Closed-walk bounds for the Γ-matrix Kitaev model on a bond-depleted simple cubic lattice, K = (1, 1, 1)

Spins 3/2, each with five anticommuting Hermitian matrices Γ that square to 1, sit on an infinite simple cubic lattice with 1/3 of its bonds removed. Its 3D cell has four sites (A1 to A4), and A3(0,0,1) is A3 shifted by (0,0,1) cells. Each cell's eight bonds form three symmetry classes:
class 1, K₁ = 1: A1–A3, A1–A3(0,0,1), A2–A4, A2–A4(0,0,1) (making chains)
class 2, K₂ = 1: A1–A2, A3–A4 (making dimers)
class 3, K₃ = 1: A1–A4(−1,−1,0), A2–A3(0,1,1) (making dimers)
A site uses a different Γ for each of its bonds in H = Σ K ΓᵢΓⱼ. Bound the ground-state energy per site, e, without assuming a flux sector.

Bounds are rounded outwards (lower ones down, upper ones up), and any percentage after “over” down. Gaps come from the printed bounds.

Kitaev's mapping turns H into free Majorana fermions with conserved bond signs uᵢⱼ = −uⱼᵢ = ±1. For the best signs, e = −⟨|ε|⟩/2, averaged over the eigenvalues ε of Mᵢⱼ = iKuᵢⱼ. Row sums show |ε| ≤ 4. The moments μₙ = ⟨εⁿ⟩ count closed walks, and odd loops cancel against their reverses. Let w₁, w₂, w₃, w₄, w₅, w₆, w₇ be the mean product of iu around these loops, from −1 (π flux) to 1:
w₁: A1–A2–A4–A3, two squares a cell
w₂: A1–A3–A4–A2–A4(0,0,1)–A3(0,0,1), two hexagons a cell
w₃: A1–A3–A2(0,−1,−1)–A4(0,−1,0)–A2(0,−1,0)–A3(0,0,1), two hexagons a cell
w₄: A1–A2–A4–A3–A2(0,−1,−1)–A4(0,−1,0)–A2(0,−1,0)–A3(0,0,1), eight octagons a cell
w₅: A1–A2–A4(0,0,1)–A2(0,0,1)–A1(0,0,1)–A4(−1,−1,1)–A2(−1,−1,0)–A4(−1,−1,0), four octagons a cell
w₆: A1–A3–A4–A2–A4(0,0,1)–A2(0,0,1)–A1(0,0,1)–A3(0,0,1), two octagons a cell
w₇: A1–A2–A3(0,1,1)–A1(0,1,0)–A4(−1,0,0)–A3(−1,0,0)–A2(−1,−1,−1)–A4(−1,−1,0), two octagons a cell
With ΣK² = 4 at A1,
  μ₂ = 4
  μ₄ = 28 + 4w₁
  μ₆ = 232 + 72w₁ + 6w₂ + 6w₃
  μ₈ = 2096 + 1008w₁ + 152w₂ + 144w₃ + 32w₄ + 16w₅ + 8w₆ + 8w₇

Cauchy–Schwarz gives e ≥ −√μ₂/2 ≥ −1.0000. An even polynomial that touches t = |ε| from above at 3/2 and 3 uses more:
  8019 + 6075t² − 432t⁴ + 16t⁶ − 13122t = (2t − 3)²(t − 3)²(99 + 36t + 4t²) ≥ 0.
Averaging gives 13122⟨|ε|⟩ ≤ 23935 − 576w₁ + 96w₂ + 96w₃, which is at most 24703, at w₁ = −1, w₂ = 1 and w₃ = 1. So e ≥ −24703/26244 > −0.9413.

For a trial sector, take u = 1 along each bond as listed, but −1 on A1–A3(0,0,1) and A2–A4, repeated in every cell. Then w₁ = −1, w₂ = 1, w₃ = 1, w₄ = −1, w₅ = 1, w₆ = −1 and w₇ = −1, and this sector has μ₄ = 24 and μ₆ = 172. Hölder's inequality gives e ≤ −√(μ₂³/μ₄)/2 ≤ −0.8164, and polynomials under |ε| of degree 8, 12 and 32 give −0.8934, −0.9122 and −0.9243. An uncertified band sum is −0.9256.

Any even polynomial above |ε| on [0, 4] bounds e from below once every loop is given its worst flux. A linear program picks one of each degree, and Sturm's theorem checks it. An entry keeps the bound of an earlier polynomial, of the same or a lower degree, where that is higher. The last two columns describe the uncertified optimum, and like the gap they use the loop relations.
degree | loop types | e ≥ | with loop relations | relative gap to −0.9243 | touches at t | w₁, w₂, w₃, w₄
2 | 0 | −1.0000 | −1.0000 | 8.2% | 2.0 | –
4 | 1 | −0.9701 | −0.9701 | 5.0% | 1.8, 4.0 | −1
6 | 3 | −0.9393 | −0.9393 | 1.6% | 1.4, 2.8 | −1, 1, 1
8 | 7 | −0.9382 | −0.9363 | 1.3% | 1.3, 2.7, 4.0 | −1, 1, 1, −1
10 | 26 | −0.9381 | −0.9306 | 0.68% | 1.0, 2.1, 3.0 | −1, 1, 1, −1
12 | 96 | −0.9381 | −0.9298 | 0.60% | 1.0, 2.1, 2.9, 4.0 | −1, 1, 1, −1
Loops of types 1 and 4 merge into one of type 5, whose sign is their product. That relation requires −w₁ − w₄ − w₅ ≤ 1. Without the relations, the optimum at degree 8 has w₁ = −1, w₄ = −1 and w₅ = −1, which makes the left side 3.

The best lower bound is the table's entry for degree 12 with loop relations, from a separate polynomial that isn't printed. So −0.9298 ≤ e ≤ −0.9243. At degree 12 with the loop relations, w₁ ≥ −0.8 would force e ≥ −0.9240, so over 90% of those squares have π flux; and w₂ ≤ 0.69 would force e ≥ −0.9241, so over 84% of those hexagons have zero flux; and w₃ ≤ −0.36 would force e ≥ −0.9242, so over 32% of those hexagons have zero flux. The 0.0055 between the bounds is too wide for this energy argument to fix the sign of w₃. Only w₁, w₂ and w₃ were tested in this way.